A quantum dot of 18 unit cubes in three layers

Layer 1:
· · A · ·
· B C D ·
E F G H ·

Layer 2:
· · · · ·
· I J K L
· M N O P

Layer 3:
· · · · ·
· Q · · ·
· R · · ·

Layers are stacked along z, with x to the right and y up the page. Bound the lowest eigenvalue λ of the continuum −∇² in the union of A to R, with ψ = 0 on its surface. Which shared faces matter most to the lower bound?

Bounds are rounded outwards (lower ones down, upper ones up). Gaps and losses come from the printed bounds.

Enlarging the dot lowers λ, so the enclosing 5×3×3 box gives λ ≥ π²(1/25 + 1/9 + 1/9) ≥ 2.588. The ball of the same volume 18, with a radius just under 1.6258, lies lower too (Faber–Krahn), so λ ≥ π²/1.6258² ≥ 3.733. Along a wall-to-wall chord of length ℓ, the kinetic energy is at least π²/ℓ² per unit probability. Summed over the axis-parallel chords through a point, 1/ℓ² is 1/16 + 1/9 + 1/4 = 61/144 in F, G, I and M; 1/9 + 1/9 + 1/4 = 17/36 in B and C; 1/16 + 1/4 + 1/4 = 9/16 in H, J, K, N and O; 1/9 + 1/4 + 1/4 = 11/18 in D; 1/16 + 1/4 + 1 = 21/16 in L and P; 1/9 + 1/4 + 1 = 49/36 in Q and R; and no less in A and E. So λ ≥ 61π²/144 ≥ 4.180.

A plane section, which costs at least its own lowest level (certified separately), can replace two of the chords. Each cube then pays for its section and for the chord normal to it.

normal | sections and their lower bounds | a cheapest cube | λ ≥
x | BFIMQR 3.56; ACGJN 4.69; DHKO 4.93; LP 12.33; E 19.73 | F: 3.56 + π²/16 | 4.17
y | EFGHMNOPR 3.35; BCDIJKLQ 3.41; A 19.73 | G: 3.35 + π²/9 | 4.44
z | IJKLMNOP 3.08; ABCDEFGH 3.21; QR 12.33 | I: 3.08 + π²/9 | 4.17

The inscribed 3×2×2 box BCDFGHIJKMNO gives λ ≤ 11π²/18 ≤ 6.032. A better trial state mixes the normalized ground states of four boxes, each extended by zero: u₁ on BCDFGHIJKMNO (3×2×2, level 6.032), u₂ on IJKLMNOP (4×2×1, level 12.96), u₃ on BFIMQR (1×2×3, level 13.44) and u₄ on ACG (1×3×1, level 20.84). Where they overlap, (∫uᵢuⱼ, ∫∇uᵢ·∇uⱼ) is (0.534, 2.97) for u₁u₂; (0.290, 1.36) for u₁u₃; (0.348, 1.63) for u₁u₄; (0.171, 0.719) for u₂u₃. These are rounded to the safe side, and ψ = 50u₁ + 2u₂ + 3u₃ + 2u₄ has ∫ψ² ≥ 2782.452 and ∫|∇ψ|² ≤ 16672.788, so λ ≤ 5.993.

Hersch's method gives each shared face its own number p, and adds p∫ψ² over that face to the energy on one side and −p∫ψ² on the other, which changes nothing in total. Each cube then separates into intervals with these Robin coefficients at their ends (∞ at walls), and λ is at least the lowest cube's level. The table gives each interval's two coefficients and its ground state, with rounded constants and coordinates measured within the cube, and adds up the exact levels, each rounded down.

cube | x ends: ground state | y | z | level ≥
A | (∞, ∞): sin(πx) | (−3.75, ∞): sinh(3.75(1−y)) | (∞, ∞): sin(πz) | 9.86 − 14.04 + 9.86 = 5.68
B | (∞, −0.74): sin(0.861x) | (−0.03, ∞): sin(1.55(1−y)) | (∞, 0.01): sin(1.58z) | 0.74 + 2.40 + 2.48 = 5.62
C | (0.74, 0.71): cos(1.14x − 0.58) | (0.04, 3.75): sin(1.27(1−y) + 0.33) | (∞, 0.13): sin(1.65z) | 1.29 + 1.62 + 2.72 = 5.63
D | (−0.71, ∞): sin(0.906(1−x)) | (0.1, ∞): sin(1.63(1−y)) | (∞, −0.15): sin(1.47z) | 0.82 + 2.66 + 2.15 = 5.63
E | (∞, −3.75): sinh(3.75x) | (∞, ∞): sin(πy) | (∞, ∞): sin(πz) | −14.04 + 9.86 + 9.86 = 5.68
F | (3.75, −0.55): sin(0.735x + 0.19) | (∞, 0.03): sin(1.59y) | (∞, 0.06): sin(1.61z) | 0.53 + 2.52 + 2.58 = 5.63
G | (0.55, 0.5): cos(0.982x − 0.51) | (∞, −0.04): sin(1.54y) | (∞, −0.09): sin(1.51z) | 0.96 + 2.38 + 2.28 = 5.62
H | (−0.5, ∞): sin(1.17(1−x)) | (∞, −0.1): sin(1.50y) | (∞, −0.21): sin(1.42z) | 1.35 + 2.26 + 2.02 = 5.63
I | (∞, −0.3): sin(1.35x) | (0.01, ∞): sin(1.58(1−y)) | (−0.01, 2.62): sin(1.15(1−z) + 0.41) | 1.82 + 2.48 + 1.31 = 5.61
J | (0.3, 0.57): cos(0.893x − 0.32) | (0.09, ∞): sin(1.63(1−y)) | (−0.13, ∞): sin(1.48(1−z)) | 0.79 + 2.64 + 2.20 = 5.63
K | (−0.57, 2.62): sin(0.572(1−x) + 0.22) | (0.05, ∞): sin(1.60(1−y)) | (0.15, ∞): sin(1.66(1−z)) | 0.32 + 2.56 + 2.75 = 5.63
L | (−2.62, ∞): sinh(2.59(1−x)) | (0.01, ∞): sin(1.58(1−y)) | (∞, ∞): sin(πz) | −6.72 + 2.48 + 9.86 = 5.62
M | (∞, −0.24): sin(1.40x) | (∞, −0.01): sin(1.56y) | (−0.06, 2.61): sin(1.11(1−z) + 0.40) | 1.96 + 2.44 + 1.24 = 5.64
N | (0.24, 0.53): cos(0.841x − 0.28) | (∞, −0.09): sin(1.51y) | (0.09, ∞): sin(1.63(1−z)) | 0.70 + 2.28 + 2.64 = 5.62
O | (−0.53, 2.61): sin(0.638(1−x) + 0.24) | (∞, −0.05): sin(1.54y) | (0.21, ∞): sin(1.69(1−z)) | 0.40 + 2.36 + 2.87 = 5.63
P | (−2.61, ∞): sinh(2.58(1−x)) | (∞, −0.01): sin(1.56y) | (∞, ∞): sin(πz) | −6.66 + 2.44 + 9.86 = 5.64
Q | (∞, ∞): sin(πx) | (0.02, ∞): sin(1.58(1−y)) | (−2.62, ∞): sinh(2.59(1−z)) | 9.86 + 2.50 − 6.72 = 5.64
R | (∞, ∞): sin(πx) | (∞, −0.02): sin(1.56y) | (−2.61, ∞): sinh(2.58(1−z)) | 9.86 + 2.42 − 6.66 = 5.62

Hence λ ≥ 5.61, set by I, which beats the planes' 4.44. Subdividing tightens this. Each row below uses the optimal p on its grid for the lower bound, and Rayleigh–Ritz with piecewise triquadratic functions for the upper one. Graded parts grow as 1:3:5 from both ends.

parts per side | numbers p | functions | lower | upper | gap/upper | time
1 | 28 | 61 | 5.64 | 5.88 | 4.1% | 20 ms
2 equal | 328 | 779 | 5.69 | 5.82 | 2.2% | 70 ms
4 equal | 3040 | 7639 | 5.746 | 5.803 | 0.98% | 1.1 s
4 graded | 3040 | 7639 | 5.761 | 5.800 | 0.67% | 1.1 s
6 graded | 10728 | 27491 | 5.777 | 5.797 | 0.35% | 8.6 s

The undivided cubes give 5.640 with optimal p. Here one face at a time is held at p = 0, a plain Neumann cut, and the others are re-optimized.

face | size of its best p | λ ≥ | loss
A–C | 3.76 | 5.332 | 0.308
I–Q | 2.63 | 5.550 | 0.090
M–R | 2.61 | 5.553 | 0.087
E–F | 3.76 | 5.569 | 0.071
B–C | 0.73 | 5.574 | 0.066
C–D | 0.71 | 5.575 | 0.065
K–L | 2.62 | 5.580 | 0.060
O–P | 2.61 | 5.581 | 0.059
J–K | 0.58 | 5.605 | 0.035
F–G | 0.55 | 5.610 | 0.030
N–O | 0.53 | 5.612 | 0.028
G–H | 0.50 | 5.614 | 0.026
I–J | 0.31 | 5.626 | 0.014
M–N | 0.24 | 5.632 | 0.008

No other face costs more than the last row.